Two-electron density-matrix bounds for stibine (SbH₃), (6e, 6o)

The model geometry is C3v, with these bond lengths in Å: each Sb–H 1.72. Angle: H1–Sb–H2 91°. H is the Coulomb Hamiltonian of 6 electrons in the 6 natural orbitals of a ¹A′ CASSCF/def2-SVP (core potential on Sb) solution, with 10 inner orbitals (7 a′, 3 a″) kept full. This finite model is defined by its integrals in double precision, and its lower bounds say nothing about the continuum.

Orbitals (Cs labels; main atomic weights):
1 (a′): σ(Sb–H); Sb 5p 56%, H 1s 42%
2 (a′): σ(Sb–H1); Sb 5p 43%, H1 1s 38%
3 (a″): σ(Sb–H2, Sb–H3); H2/H3 1s 56%, Sb 5p 43%
4 (a′): σ*(Sb–H1); Sb 5p 54%, H1 1s 28%
5 (a″): σ*(Sb–H2, Sb–H3); Sb 5p 54%, H2/H3 1s 42%
6 (a′): σ*(Sb–H); H 1s 48%, Sb 5p 30%

The determinant Φ with occupations |222000⟩ lies at −240.9675 hartree. E is H's lowest singlet eigenvalue, in millihartree (mEh) from there, and −E will be called the correlation energy. How closely does each positivity condition bound E, and what does it forbid?

Energy bounds are rounded outwards (lower ones down, upper ones up). The gaps and percentages that follow come from the printed numbers, and are rounded down where marked ≥.

⟨H⟩ is linear in the one- and two-electron density matrices (the moments), so its minimum under conditions that every state obeys is a lower bound, here certified in interval arithmetic. The minimizing moments are called the optimum. With annihilators a, occupations n = a†a and their total N, ⟨B†B⟩ ≥ 0 for any linear combination B of monomials aa (D), a†a† (Q) or a†a (G). For aaa (T1) or a†aa (T2), the three-electron terms cancel in ⟨B†B + BB†⟩ ≥ 0. The moments are spin-invariant, and obey the sum rules ⟨X(N − 6)⟩ = ⟨XS_z⟩ = 0 for X = 1 or a†a. So the 6 electrons form 6 singlet and 9 triplet pairs, as do the 6 holes. The 204 distinct moments fill blocks of these sizes.
operators | A′ | A″
D, Q, spin 0 | 13 | 8
D, Q, spin 1 | 7 | 8
G, spin 0 | 20 | 16
G, spin 1 | 20 | 16
T1, spin 1/2 | 36 | 34
T1, spin 3/2 | 8 | 12
T2, spin 1/2 | 112 | 104
T2, spin 3/2 | 44 | 46

H couples Φ by V = 80 mEh to a function with occupations |202200⟩ that lies Δ = 1023 above it, so those two alone reach about Δ/2 − √(V² + Δ²/4) = −6.2. Full CI (95 ¹A′ functions) gives a state Ψ with the leading weights |222000⟩ 0.951, |202200⟩ 0.0064, |220020⟩ 0.0064, |112101⟩ 0.0063, |121011⟩ 0.0063, |211110⟩ 0.0032 and occupations 1.974, 1.964, 1.964, 0.034, 0.034, 0.031. Ψ proves E ≤ −51.8918 and is numerically exact, so a lower bound's gap to that is its own slack. Among cheaper upper bounds, CISD (31 functions) gives −50.28, CISDT (64 functions) gives −50.31 and CISDTQ (89 functions) gives −51.8779.

In the ladder, Pauli caps each spin orbital at one electron. An eigenvalue is the least value of a condition's mean square over B with coefficients of norm 1, and the last column has those below −10⁻⁵ of the next two conditions, at each optimum.
conditions | E ≥ | gap | gap over −E | seconds | eigenvalues
D | −911 | 859.1082 | 1656% | 0.03 | Q −1.5, G −2.4
D+Pauli | −895 | 843.1082 | 1625% | 0.03 | Q −1.0, G −1.5
DQ | −79.5 | 27.6082 | 53% | 0.04 | G −0.11, T1 −0.053
DG | −54.35 | 2.4582 | 4.7% | 0.06 | Q −0.024, T1 −0.017
DQG | −53.473 | 1.5812 | 3.0% | 0.08 | T1 −0.0028, T2 −0.0061
DQG+T1 | −51.9777 | 0.0859 | 0.17% | 0.2 | T2 −0.00021
DQG+T2 | −51.8947 | 0.0029 | 0.0056% | 0.6 | –
DQG+T1+T2 | −51.8943 | 0.0025 | 0.0048% | 0.6 | –

D alone lets orbital 3 [σ(Sb–H2, Sb–H3)] hold 2.30 electrons, and Pauli closes 1.9% of the D gap.

The D+Pauli optimum violates Q, for example on orbitals 1 [σ(Sb–H)], 2 [σ(Sb–H1)] and 3 [σ(Sb–H2, Sb–H3)]. Take B₁ = a†₃↑a†₃↓ and B₂ = a†₁↑a†₂↓.
rounded mean of | Ψ | D+Pauli
B₁†B₁ = (1−n₃↑)(1−n₃↓) = 1 − n₃↑ − n₃↓ + n₃↑n₃↓ | 0.011 | −0.049
B₂†B₂ = (1−n₁↑)(1−n₂↓) = 1 − n₁↑ − n₂↓ + n₁↑n₂↓ | 0.005 | −0.096
B₁†B₂ = a₃↓a₃↑a†₁↑a†₂↓ = a†₁↑a†₂↓a₃↓a₃↑ | −0.004 | 0.449
The last column's −0.096 for B₂ is already impossible, and the cross term makes it worse. For B = B₁ − B₂, ⟨B†B⟩ = −0.049 − 0.096 − 2×0.449 = −1.043, against 0.024 in Ψ. In all, Q closes 97% of the D+Pauli gap. Imposing this 2×2 block alone gives E ≥ −824, or 8.7% of the gain from Q. All of Q on these 3 orbitals gives E ≥ −331, or 69% of that gain.

The DQ optimum violates G, for example on orbitals 5 [σ*(Sb–H2, Sb–H3)] and 6 [σ*(Sb–H)]. Take B₁ = a†₅↑a₆↓ and B₂ = a†₆↑a₅↓.
rounded mean of | Ψ | DQ
B₁†B₁ = (1−n₅↑)n₆↓ = n₆↓ − n₅↑n₆↓ | 0.010 | −0.001
B₂†B₂ = n₅↓(1−n₆↑) = n₅↓ − n₅↓n₆↑ | 0.012 | −0.001
B₁†B₂ = a†₆↓a₅↑a†₆↑a₅↓ = −a†₆↑a†₆↓a₅↓a₅↑ | −0.006 | −0.014
The last column's −0.001 for B₁ is already impossible, and the cross term makes it worse. For B = B₁ + B₂, ⟨B†B⟩ = −0.001 − 0.001 − 2×0.014 = −0.030, against 0.010 in Ψ. In all, G closes 94% of the DQ gap. Imposing this 2×2 block alone gives E ≥ −77.9, or 6.1% of the gain from G. All of G on these 2 orbitals gives E ≥ −76.5, or 12% of that gain.

The DG optimum violates Q, for example on orbitals 1 [σ(Sb–H)] and 6 [σ*(Sb–H)]. Take B₁ = a†₆↑a†₆↓ and B₂ = a†₁↑a†₁↓.
rounded mean of | Ψ | DG
B₁†B₁ = (1−n₆↑)(1−n₆↓) = 1 − n₆↑ − n₆↓ + n₆↑n₆↓ | 0.975 | 0.980
B₂†B₂ = (1−n₁↑)(1−n₁↓) = 1 − n₁↑ − n₁↓ + n₁↑n₁↓ | 0.004 | 0.001
B₁†B₂ = a₆↓a₆↑a†₁↑a†₁↓ = a†₁↑a†₁↓a₆↓a₆↑ | −0.046 | −0.075
In the last column the cross term's size exceeds the Cauchy–Schwarz limit √(0.980×0.001) = 0.031. For B = B₁ + 9B₂, ⟨B†B⟩ = 0.980 + 81×0.001 − 18×0.075 = −0.289, against 0.471 in Ψ. In all, Q closes 36% of the DG gap. Imposing this 2×2 block alone gives E ≥ −54.33, or 2.3% of the gain from Q. All of Q on these 2 orbitals gives E ≥ −54.28, or 8.0% of that gain.

The DQG optimum violates T1, for example on orbitals 1 [σ(Sb–H)], 2 [σ(Sb–H1)], 4 [σ*(Sb–H1)] and 6 [σ*(Sb–H)]. Take B₁ = a₄↓a₂↑a₁↑ and B₂ = a₆↓a₂↑a₁↑ (braces are anticommutators).
rounded mean of | Ψ | DQG
{B₁†, B₁} = n₁↑n₂↑n₄↓ + (1−n₁↑)(1−n₂↑)(1−n₄↓) = 1 − n₁↑ − n₂↑ − n₄↓ + n₁↑n₂↑ + n₁↑n₄↓ + n₂↑n₄↓ | 0.0027 | 0.0021
{B₂†, B₂} = n₁↑n₂↑n₆↓ + (1−n₁↑)(1−n₂↑)(1−n₆↓) | 0.0048 | 0.0002
{B₁†, B₂} = [n₁↑n₂↑ − (1−n₁↑)(1−n₂↑)]a†₄↓a₆↓ = −(1 − n₁↑ − n₂↑)a†₄↓a₆↓ | 0.0034 | 0.0023
In the last column the cross term's size exceeds the Cauchy–Schwarz limit √(0.0021×0.0002) = 0.0006. For B = B₁ − B₂, ⟨B†B + BB†⟩ = 0.0021 + 0.0002 − 2×0.0023 = −0.0023, against 0.0007 in Ψ. In all, T1 closes 95% of the DQG gap. Imposing this 2×2 block alone gives E ≥ −53.451, or 1.5% of the gain from T1. All of T1 on these 4 orbitals gives E ≥ −53.165, or 21% of that gain.

The DQG optimum violates T2, for example on orbitals 1 [σ(Sb–H)], 4 [σ*(Sb–H1)] and 6 [σ*(Sb–H)]. Take B₁ = a†₆↓a₄↑a₁↑, B₂ = a†₄↓a₄↑a₁↑ and B₃ = a†₄↓a₆↑a₁↑.
rounded mean of | Ψ | DQG
{B₁†, B₁} = n₁↑n₄↑(1−n₆↓) + (1−n₁↑)(1−n₄↑)n₆↓ = n₆↓ + n₁↑n₄↑ − n₁↑n₆↓ − n₄↑n₆↓ | 0.0137 | 0.0178
{B₂†, B₂} = n₁↑n₄↑(1−n₄↓) + (1−n₁↑)(1−n₄↑)n₄↓ | 0.0072 | 0.0054
{B₃†, B₃} = n₁↑(1−n₄↓)n₆↑ + (1−n₁↑)n₄↓(1−n₆↑) | 0.0089 | 0.0036
{B₁†, B₂} = −[n₁↑n₄↑ − (1−n₁↑)(1−n₄↑)]a†₄↓a₆↓ = (1 − n₁↑ − n₄↑)a†₄↓a₆↓ | 0.0035 | 0.0025
{B₁†, B₃} = −[n₁↑ + (1−n₁↑)]a†₄↑a†₄↓a₆↓a₆↑ = −a†₄↑a†₄↓a₆↓a₆↑ | −0.0058 | −0.0075
{B₂†, B₃} = [n₁↑(1−n₄↓) − (1−n₁↑)n₄↓]a†₄↑a₆↑ = (n₁↑ − n₄↓)a†₄↑a₆↑ | 0.0035 | 0.0025
For B = B₁ − B₂ + 2B₃, the last column gives ⟨B†B + BB†⟩ = 0.0178 + 0.0054 + 4×0.0036 − 2×0.0025 − 4×0.0075 − 4×0.0025 = −0.0074, against 0.0123 in Ψ. In all, T2 closes 99.8% of the DQG gap. Imposing this 3×3 block alone gives E ≥ −53.441, or 2.0% of the gain from T2. All of T2 on these 3 orbitals gives E ≥ −53.315, or 10% of that gain.

T2 closes 97% of the DQG+T1 gap. Its eigenvalue −0.00021 at that optimum belongs to B = 0.33 n₆↑a₁↑ + 0.31 n₆↓a₁↑ − 0.29 a†₆↑a₄↑a₂↑ − 0.29 a†₆↑a₅↑a₃↑ − 0.25 a†₁↓a₂↓a₂↑ + …

The optima's moments, here and above, are uncertified. In this selection, n with no arrow counts both spins, and S is an orbital's spin.
rounded mean of | Ψ | DQG+T1+T2 | DQG+T1 | DQG | DQ
n₁ | 1.974 | 1.974 | 1.974 | 1.970 | 1.963
n₂, n₃ | 1.964 | 1.964 | 1.963 | 1.964 | 1.963
n₄, n₅ | 0.034 | 0.034 | 0.034 | 0.036 | 0.037
n₆ | 0.031 | 0.031 | 0.031 | 0.031 | 0.037
a†₄↑a†₄↓a₂↓a₂↑ | −0.080 | −0.080 | −0.081 | −0.095 | −0.117
a†₆↑a†₆↓a₁↓a₁↑ | −0.046 | −0.046 | −0.047 | −0.078 | −0.099
a†₆↑a†₆↓a₂↓a₂↑ | −0.042 | −0.042 | −0.042 | −0.044 | −0.055
S₄·S₆ | −0.007 | −0.007 | −0.007 | −0.004 | −0.002
S₁·S₂ | −0.006 | −0.006 | −0.007 | −0.005 | −0.002

So −51.8943 ≤ E ≤ −51.8918. CISD provably holds at least 50.28/53.473 ≥ 94.0% of the correlation energy by DQG, and 50.28/51.8943 ≥ 96.8% by DQG+T1+T2.